The order of levels in a three-term power-law potential in three dimensions

(a) A particle in three dimensions has H = −∇² + V with V = r³/4 − 16/r + 4/r² (ħ²/2m = 1). Let E(n, ℓ) be the level with n radial nodes and angular momentum ℓ ≥ 0. Place E(1, 1) among the nodeless levels E(0, ℓ).
(b) As in (a), with V = 4r³ − 16/r + 4/r².

Bounds are rounded outwards (lower ones down, upper ones up). Percentages come from the rounded numbers as printed.

(a) Sector ℓ = 1. Writing ψ = rYf(r), with Y a spherical harmonic, makes f a radial function in 5 dimensions, with ∇²f = f″ + 4f′/r and weight r⁴. Let ξ = P exp(−∫W dr) have one node. States that vanish at ξ's node form a subspace of codimension one, on which Barta's argument works on each side, so E(1, 1) ≥ inf U with U = Hξ/ξ = V + div W − W² + (2WP′ − ∇²P)/P and div W = W′ + 4W/r. W is chosen to cancel the pole, and primes mean d/dr. Take P = r − 6/5 and W = r + 7/15. Then
  2WP′ − ∇²P = 2r + 14/15 − 4/r = (2 + 10/(3r))(r − 6/5)
  V + div W − W² = r³/4 − r² − 14r/15 + 1076/225 − 212/(15r) + 4/r²
  U = r³/4 − r² − 14r/15 + 1526/225 − 54/(5r) + 4/r²
  r²(U + 29/16) = r⁵/4 − r⁴ − 14r³/15 + 30941r²/3600 − 54r/5 + 4 = (r − 8/3)²[(r − 3/4)²(r/4 + 2/51) + (52441/81600)(r − 210/229)²] + 127r⁴/4800 + 323r³/14400 ≥ 0
so E(1, 1) ≥ −29/16 > −1.82.

Take φ = r² e^(−7r/2) and the orthogonal χ = (r − 9/7)φ. Matrix elements are taken as (g, Hh) = ∫(g′h′ + Vgh). Averaging over the normalized φ², ⟨rⁿ⁺¹⟩/⟨rⁿ⟩ = (n + 9)/7, so ⟨1/r²⟩ = 7/8, ⟨1/r⟩ = 7/8, ⟨r⟩ = 9/7, ⟨r²⟩ = 90/49, ⟨r³⟩ = 990/343, ⟨r⁴⟩ = 11880/2401 and ⟨r⁵⟩ = 154440/16807. Then
  (φ, Hφ) = ⟨r³/4 + 49/4 − 30/r + 8/r²⟩ = 495/686 + 49/4 − 105/4 + 7 = −4307/686
  (φ, Hχ) = ⟨r⁴/4 − 9r³/28 + 49r/4 − 197/4 + 340/(7r) − 72/(7r²)⟩ = 2970/2401 − 4455/4802 + 63/4 − 197/4 + 85/2 − 9 = 1485/4802
  (χ, Hχ) = ⟨r⁵/4 − 9r⁴/14 + 81r³/196 + 49r²/4 − 137r/2 + 3343/28 − 3690/(49r) + 648/(49r²)⟩ = 38610/16807 − 53460/16807 + 40095/33614 + 45/2 − 1233/14 + 3343/28 − 1845/28 + 81/7 = −458/2401
  ‖χ‖² = ⟨r² − 18r/7 + 81/49⟩ = 90/49 − 162/49 + 81/49 = 9/49
The Ritz values solve (E + 4307/686)(E + 458/441) = 245025/470596, so E(0, 1) ≤ −45175/12348 − √((32351/12348)² + 245025/470596) < −6.37 and E(1, 1) ≤ −45175/12348 + √((32351/12348)² + 245025/470596) < −0.94.

Sector ℓ = 2, where ψ = r²f(r) times a harmonic and the weight is r⁶. Take f = φ = r e^(−3r), so that f′/φ = 1/r − 3. Averaging over the normalized φ², ⟨rⁿ⁺¹⟩/⟨rⁿ⟩ = (n + 9)/6, so ⟨1/r²⟩ = 9/14, ⟨1/r⟩ = 3/4 and ⟨r³⟩ = 55/12. Then
  kinetic = ⟨9 − 6/r + 1/r²⟩ = 9 − 9/2 + 9/14 = 36/7
  potential = ⟨r³/4 − 16/r + 4/r²⟩ = 55/48 − 12 + 18/7 = −2783/336
and E(0, 2) ≤ 36/7 − 2783/336 = −1055/336 < −3.13.

Sector ℓ = 3, where ψ = r³f(r) times a harmonic and the weight is r⁸. Here H ≥ inf U with U = V + div W − W² and div W = W′ + 8W/r. For W = 9r/10 + 3/4,
  div W = 81/10 + 6/r and W² = 81r²/100 + 27r/20 + 9/16
  U = r³/4 − 81r²/100 − 27r/20 + 603/80 − 10/r + 4/r²
  r²(U + 17/40) = r⁵/4 − 81r⁴/100 − 27r³/20 + 637r²/80 − 10r + 4 = (r − 1)²[(1/4)r(r − 2)² + (69/100)(r − 7/3)² + 9/700] + (529/8400)(r − 44/23)² ≥ 0
so E(0, 3) ≥ −17/40 > −0.43.

So E(0, 2) < E(1, 1) < E(0, 3), with −1.82 ≤ E(1, 1) ≤ −0.94, a width of 16% of its numerical height above E(0, 1). Numerically (uncertified), E(1, 1) ≈ −1.095, E(0, 1) ≈ −6.457, E(0, 2) ≈ −3.208 and E(0, 3) ≈ −0.358.

(b) Sector ℓ = 1. Writing ψ = rYf(r), with Y a spherical harmonic, makes f a radial function in 5 dimensions, with ∇²f = f″ + 4f′/r and weight r⁴. The isotonic potential V₀ = 1089r²/100 + 189/(400r²) has levels eₙ = (33/10)(4n + 53/10). Since
  r²(V − V₀ + 101/5) = 4r⁵ − 1089r⁴/100 + 101r²/5 − 16r + 1411/400 = (r − 1/2)²[(r − 3/2)²(4r + 199/100) + (78/25)(r − 7/4)²] + r/200 + 31/1600 ≥ 0
min–max gives E(1, 1) ≥ 3069/100 − 101/5 = 1049/100.

Take φ = r³ e^(−6r) and the orthogonal χ = (r − 11/12)φ. Averaging over the normalized φ², ⟨rⁿ⁺¹⟩/⟨rⁿ⟩ = (n + 11)/12, so ⟨1/r²⟩ = 8/5, ⟨1/r⟩ = 6/5, ⟨r⟩ = 11/12, ⟨r²⟩ = 11/12, ⟨r³⟩ = 143/144, ⟨r⁴⟩ = 1001/864 and ⟨r⁵⟩ = 5005/3456. Then
  (φ, Hφ) = ⟨4r³ + 36 − 52/r + 13/r²⟩ = 143/36 + 36 − 312/5 + 104/5 = −293/180
  (φ, Hχ) = ⟨4r⁴ − 11r³/3 + 36r − 91 + 191/(3r) − 143/(12r²)⟩ = 1001/216 − 1573/432 + 33 − 91 + 382/5 − 286/15 = 47/144
  (χ, Hχ) = ⟨4r⁵ − 22r⁴/3 + 121r³/36 + 36r² − 130r + 1879/12 − 2629/(36r) + 1573/(144r²)⟩ = 5005/864 − 11011/1296 + 17303/5184 + 33 − 715/6 + 1879/12 − 2629/30 + 1573/90 = 23213/25920
  ‖χ‖² = ⟨r² − 11r/6 + 121/144⟩ = 11/12 − 121/72 + 121/144 = 11/144
The Ritz values solve (E + 293/180)(E − 23213/1980) = 2209/1584, so E(0, 1) ≤ 1999/396 − √((2203/330)² + 2209/1584) < −1.73 and E(1, 1) ≤ 1999/396 + √((2203/330)² + 2209/1584) < 11.83.

Sector ℓ = 2, where ψ = r²f(r) times a harmonic and the weight is r⁶. Take f = φ = r^(5/2) e^(−6r), so that f′/φ = 5/(2r) − 6. Averaging over the normalized φ², ⟨rⁿ⁺¹⟩/⟨rⁿ⟩ = (n + 12)/12, so ⟨1/r²⟩ = 72/55, ⟨1/r⟩ = 12/11 and ⟨r³⟩ = 91/72. Then
  kinetic = ⟨36 − 30/r + 25/(4r²)⟩ = 36 − 360/11 + 90/11 = 126/11
  potential = ⟨4r³ − 16/r + 4/r²⟩ = 91/18 − 192/11 + 288/55 = −7091/990
and E(0, 2) ≤ 126/11 − 7091/990 = 4249/990 < 4.30.

Sector ℓ = 4, where ψ = r⁴f(r) times a harmonic and the weight is r¹⁰. Here H ≥ inf U with U = V + div W − W² and div W = W′ + 10W/r. For W = 16r/5,
  div W = 176/5 and W² = 256r²/25
  U = 4r³ − 256r²/25 + 176/5 − 16/r + 4/r²
  r²(U − 133/8) = 4r⁵ − 256r⁴/25 + 743r²/40 − 16r + 4 = (r − 3/5)²[(r − 7/5)²(4r + 551/100) + (1/4)(r − 19/25)² + 139/5000] + 433r/12500 + 6269/125000 ≥ 0
so E(0, 4) ≥ 133/8 > 16.62.

So E(0, 2) < E(1, 1) < E(0, 4), with 10.49 ≤ E(1, 1) ≤ 11.83, a width of 10% of its numerical height above E(0, 1). These bounds don't place E(0, 3). Numerically (uncertified), E(1, 1) ≈ 11.163, E(0, 1) ≈ −1.971, E(0, 2) ≈ 4.137, E(0, 3) ≈ 10.500 and E(0, 4) ≈ 16.925.